Is there a complete gap above band 1 of an oblique lattice with plane group p1?

An atom in the infinite continuum has H = −∇² + V with

V = cos x + 0.8 sin y + 0.6 cos(x − y).

The coordinates are the phases bᵢ·r of the cell's reciprocal basis, so ∇² = ∂x² + 0.5∂x∂y + 1.5∂y², with energies in units of ħ²b₁²/2m. Reciprocal vectors G = (h, j) have integer entries, and |G|² = h² + 0.5hj + 1.5j². Bound Δ = min E₂(k) − max E₁(k), over the whole Brillouin zone of the primitive cell. Γ is the point k = 0.

Bounds are rounded outwards (lower ones down, upper ones up), and squared distances are rounded up. Percentages and bounds on Δ come from the printed numbers, unless marked “before rounding” or “by slope”.

Term by term V ≥ −(1×1 + 0.8×1 + 0.6×1) = −2.4, and subdividing the cell proves V ≥ v = −2.1. Treated as separate oscillators (uncertified), the wells give Δ ≈ 1.5.

well at (in units of π) | per primitive cell | V | curvatures κ | quanta √(2κ) | lowest level
(0.88, 1.66) | 1 | −2.09 | 1.15, 1.76 | 1.52, 1.88 | −0.39

Symmetry and time reversal leave 1/2 of the zone, a polygon with corners (3/23, −12/23), (−3/23, 12/23), (14/23, −10/23), (9/23, 10/23) and (9/23, −13/23), where |k|² ≤ 12/23. Plane waves up to a cutoff give upper bounds. On the rest H(k) ≥ d(G) = (|G| − |k|max)² − 2.1. If every d exceeds 0.7, subtracting Σ V|G⟩⟨G|V/(d − 0.7) over them (Schur) gives a lower matrix, whose levels below 0.7 are lower bounds at every k. Where a coarse search puts the edges, the two matrices give:

G² up to | waves | least d | E₁ at (1/2, −1/2) | E₂ at (0, 1/2)
4.5 | 13 | (√6 − 0.722)² − 2.1 ≈ 0.9 | [−1.688, −0.519] | [−0.135, 0.349]
9 | 27 | (√12 − 0.722)² − 2.1 ≈ 5.4 | [−0.5620, −0.5604] | [0.30516, 0.30617]
18 | 51 | (√19.5 − 0.722)² − 2.1 ≈ 11.5 | [−0.561338, −0.561335] | [0.305528, 0.305531]

With 51 waves, the symmetry points and corners show that Δ ≤ 0.306 + 0.562 = 0.868:

k | levels for V = 0 | E₁ | E₂
Γ | 0, 1 (×2) | [−0.668, −0.667] | [0.615, 0.616]
(1/2, 0) | 1/4 (×2) | [−0.643, −0.642] | [0.332, 0.333]
(0, 1/2) | 3/8 (×2) | [−0.578, −0.577] | [0.305, 0.306]
(1/2, −1/2) | 1/2 (×2) | [−0.562, −0.561] | [0.338, 0.339]
(3/23, −12/23) | 9/23 (×2) | [−0.576, −0.575] | [0.309, 0.310]
(14/23, −10/23) | 12/23 (×3) | [−0.567, −0.566] | [0.335, 0.336]

In between, use that H(k) − |k|² is affine in k. Cut the domain into six cells and freeze the lowest state of each centre. Its energy is at least E₁ and convex in k, so the corners prove E₁ ≤ −0.353:

corners | top Ritz value there
(0, 0), (−3/23, 12/23), (9/23, 10/23) | −0.521, −0.472, −0.428
(3/23, −12/23), (0, 0), (6/23, −1/23) | −0.397, −0.632, −0.611
(3/23, −12/23), (14/23, −10/23), (6/23, −1/23) | −0.443, −0.472, −0.549
(3/23, −12/23), (14/23, −10/23), (9/23, −13/23) | −0.509, −0.485, −0.558
(6/23, −1/23), (0, 0), (9/23, 10/23) | −0.630, −0.598, −0.378
(6/23, −1/23), (14/23, −10/23), (9/23, 10/23) | −0.621, −0.370, −0.353

For E₂, cut the domain afresh, and in each cell add to the lower matrix a large multiple of the projector on the centre's lowest state. That has rank one, so the least eigenvalue μ is still at most E₂. For any point c, μ − |k − c|² is concave in k, so its least value at the corners bounds the whole cell. With rounded entries this gives E₂ ≥ −0.082:

corners | μ there | c | squared distance to c | least difference
(0, 0), (−3/23, 12/23), (9/23, 10/23) | 0.574, 0.245, 0.288 | (0.09, 0.48) | 0.376, 0.047, 0.088 | 0.198
(3/23, −12/23), (0, 0), (6/23, −1/23) | 0.157, 0.612, 0.419 | (0.15, −0.44) | 0.012, 0.280, 0.271 | 0.145
(3/23, −12/23), (14/23, −10/23), (6/23, −1/23) | 0.227, 0.292, 0.438 | (0.29, −0.46) | 0.037, 0.107, 0.256 | 0.182
(3/23, −12/23), (14/23, −10/23), (9/23, −13/23) | 0.304, 0.324, 0.329 | (0.35, −0.48) | 0.056, 0.076, 0.011 | 0.248
(6/23, −1/23), (0, 0), (9/23, 10/23) | 0.439, 0.562, 0.219 | (0.36, 0.33) | 0.238, 0.353, 0.020 | 0.199
(6/23, −1/23), (14/23, −10/23), (9/23, 10/23) | 0.409, 0.196, 0.190 | (0.5, 0) | 0.066, 0.272, 0.272 | −0.082

Conversely, E₁ ≥ −0.561338 at (1/2, −1/2) and E₂ ≤ 0.305531 at (0, 1/2), so Δ ≤ 0.866869. The slack is the distance to that, as a share of its size. Now bisect the worst cell repeatedly, each half keeping its parent's bound if that is better. Here the corner values and distances aren't rounded. For comparison, the last column uses only that √(E + 2.1) has slope at most 1 in k, with at least as many cells.

cells | max E₁ ≤ | min E₂ ≥ | Δ ≥ | slack | time | Δ ≥, by slope
3 + 3 | −0.116 | −0.312 | −0.196 | 123% | 17 ms | −3.457
6 + 6 | −0.353 | −0.079 | 0.274 | 68% | 43 ms | −2.031
24 + 24 | −0.507 | 0.273 | 0.780 | 10% | 0.2 s | −0.286
100 + 100 | −0.56051 | 0.30551 | 0.86602 | 0.098% | 1.0 s | 0.397
400 + 100 | −0.561335 | 0.305515 | 0.866850 | 0.0022% | 2.2 s | 0.678

So 0.866850 ≤ Δ ≤ 0.866869, and the gap is complete. Before rounding, the cutoff's uncertainty in the two levels behind the upper bound makes up 23% of this interval. Discarding the cells whose bounds rule them out puts the maximum within 0.037 of (1/2, −1/2) and the minimum within 0.064 of (0, 1/2), up to symmetry, so the gap is indirect. The oscillator estimate is about 1.7 times the gap.

The same proof at other depths gives:

V scaled by | max E₁ | min E₂ | Δ
0.25 | [0.324, 0.326] | [0.344, 0.348] | [0.018, 0.024]
0.5 | [0.058, 0.060] | [0.390, 0.391] | [0.330, 0.333]
0.75 | [−0.241, −0.239] | [0.379, 0.381] | [0.618, 0.622]
1 | [−0.561338, −0.561335] | [0.305515, 0.305531] | [0.866850, 0.866869]